Be³⁺ in a spherical cavity with a screening cloud: hypervirial bounds

In atomic units, H = −½∇² − 4/r + 6 − 2r² acts in the 3D continuum region r < 1, with ψ = 0 at r = 1. The terms after the first two are the potential of a uniform cloud of charge −4 that fills the ball. Use moments of the density to locate E, the second level with ℓ = 1, and its force on the wall at r = R = 1, meaning −∂E/∂R at fixed potential. Levels are counted within that sector.

Bounds, including intermediate ones, are rounded outwards (lower ones down, upper ones up). Gaps come from the printed numbers.

With r = x and e = 2E, u = r × (radial function) obeys −u″ + Qu = eu, where Q = 2/x² − 8/x + 12 − 4x². Let ∫u² dx = 1 and w = u′(1)². For g(0) = 0, the commutator with g∂ + ∂g gives ⟨Dg⟩ = g(1)w, where Dg = ½g‴ + 2(e − Q)g′ − Q′g. So
  g = x: w = 2e + 8⟨1/x⟩ − 24 + 16⟨x²⟩
  g = x²: w = 4e⟨x⟩ − 4⟨1/x⟩ + 24 − 48⟨x⟩ + 24⟨x³⟩
  g = x³: w = 6e⟨x²⟩ − 5 + 40⟨x⟩ − 72⟨x²⟩ + 32⟨x⁴⟩
  g = x⁴: w = 8e⟨x³⟩ + 56⟨x²⟩ − 96⟨x³⟩ + 40⟨x⁵⟩
  g = x⁵: w = 10e⟨x⁴⟩ + 14⟨x²⟩ + 72⟨x³⟩ − 120⟨x⁴⟩ + 48⟨x⁶⟩
  g = x⁶: w = 12e⟨x⁵⟩ + 40⟨x³⟩ + 88⟨x⁴⟩ − 144⟨x⁵⟩ + 56⟨x⁷⟩
  g = x⁷: w = 14e⟨x⁶⟩ + 81⟨x⁴⟩ + 104⟨x⁵⟩ − 168⟨x⁶⟩ + 64⟨x⁸⟩
  g = x⁸: w = 16e⟨x⁷⟩ + 140⟨x⁵⟩ + 120⟨x⁶⟩ − 192⟨x⁷⟩ + 72⟨x⁹⟩
If Dg > 0 inside and g(1) ≤ 0, the two sides have opposite signs, so no level has that e. Dg is linear in e, so checking two energies excludes all between. The windows below are placed knowing the levels, from local-energy bounds.

g = x + 2x² − 112x³ + 477x⁴ − 786x⁵ + 572x⁶ − 154x⁷ has g(1) = 0 and
  x·Dg = e(2x + 8x² − 672x³ + 3816x⁴ − 7860x⁵ + 6864x⁶ − 2156x⁷) + 584x − 4576x² + 23788x³ − 79456x⁴ + 128598x⁵ − 79304x⁶ − 11856x⁷ + 32032x⁸ − 9856x⁹.
At e = 24 that is 632x − 4384x² + 7660x³ + 12128x⁴ − 60042x⁵ + 85432x⁶ − 63600x⁷ + 32032x⁸ − 9856x⁹, which stays above 1.9x on 0 < x < 1, coming closest near x = 1.
At e = 31 that is 646x − 4328x² + 2956x³ + 38840x⁴ − 115062x⁵ + 133480x⁶ − 78692x⁷ + 32032x⁸ − 9856x⁹, which stays above x on 0 < x < 1, coming closest near x = 0.75.
This excludes 24 ≤ e ≤ 31.

g = x − 9x² + 115x³ − 927x⁴ + 3407x⁵ − 6379x⁶ + 6397x⁷ − 3287x⁸ + 682x⁹ has g(1) = 0 and
  x·Dg = e(2x − 36x² + 690x³ − 7416x⁴ + 34070x⁵ − 76548x⁶ + 89558x⁷ − 52592x⁸ + 12276x⁹) + 44 − 815x + 5032x² − 12478x³ + 78920x⁴ − 448355x⁵ + 1086604x⁶ − 1155560x⁷ + 366632x⁸ + 262096x⁹ − 236664x¹⁰ + 54560x¹¹.
At e = 35 that is 44 − 745x + 3772x² + 11672x³ − 180640x⁴ + 744095x⁵ − 1592576x⁶ + 1978970x⁷ − 1474088x⁸ + 691756x⁹ − 236664x¹⁰ + 54560x¹¹, which stays above 0.43 on 0 < x < 1, coming closest near x = 0.60.
At e = 40 that is 44 − 735x + 3592x² + 15122x³ − 217720x⁴ + 914445x⁵ − 1975316x⁶ + 2426760x⁷ − 1737048x⁸ + 753136x⁹ − 236664x¹⁰ + 54560x¹¹, which stays above 0.56 on 0 < x < 1, coming closest near x = 0.72.
This excludes 35 ≤ e ≤ 40.

Local-energy bounds show that the second level is the only one between e = 40 and 79, with the next Δ ≈ 56.7 higher. For each degree of g, linear programs extend chains of excluded windows inwards from those two values until the steps become small, each aimed part of the way to the known level and checked exactly. On what is left, any g with g(1) = 1 puts w between the extremes of Dg.
degree | new windows | e ≥ | e ≤ | gap/Δ | w ≥ | w ≤ | seconds
4 | 0 | 40 | 79 | 0.69 | – | – | 0.05
6 | 0 | 40 | 79 | 0.69 | – | – | 0.07
8 | 0 | 40 | 79 | 0.69 | – | – | 0.09
10 | 5 | 48 | 79 | 0.55 | – | – | 0.2
12 | 17 | 50.2 | 51.8 | 0.028 | 101.8 | 105.0 | 0.8
14 | 18 | 50.93 | 51.08 | 0.0026 | 103.23 | 103.51 | 0.9
16 | 14 | 50.9791 | 50.9858 | 1.2e-4 | 103.319 | 103.333 | 0.9
The best of these give 25.4895 ≤ E ≤ 25.4929, and the force w/(2R³) = w/2 lies between 51.6595 and 51.6665.

The eigenfunction has e ≈ 51.0, ⟨1/x⟩ ≈ 2.479, ⟨x⟩ ≈ 0.5339 and ⟨x²⟩ ≈ 0.3456 (uncertified), so the first relation reads w ≈ 102.0 + 19.8 − 24.0 + 5.5 ≈ 103.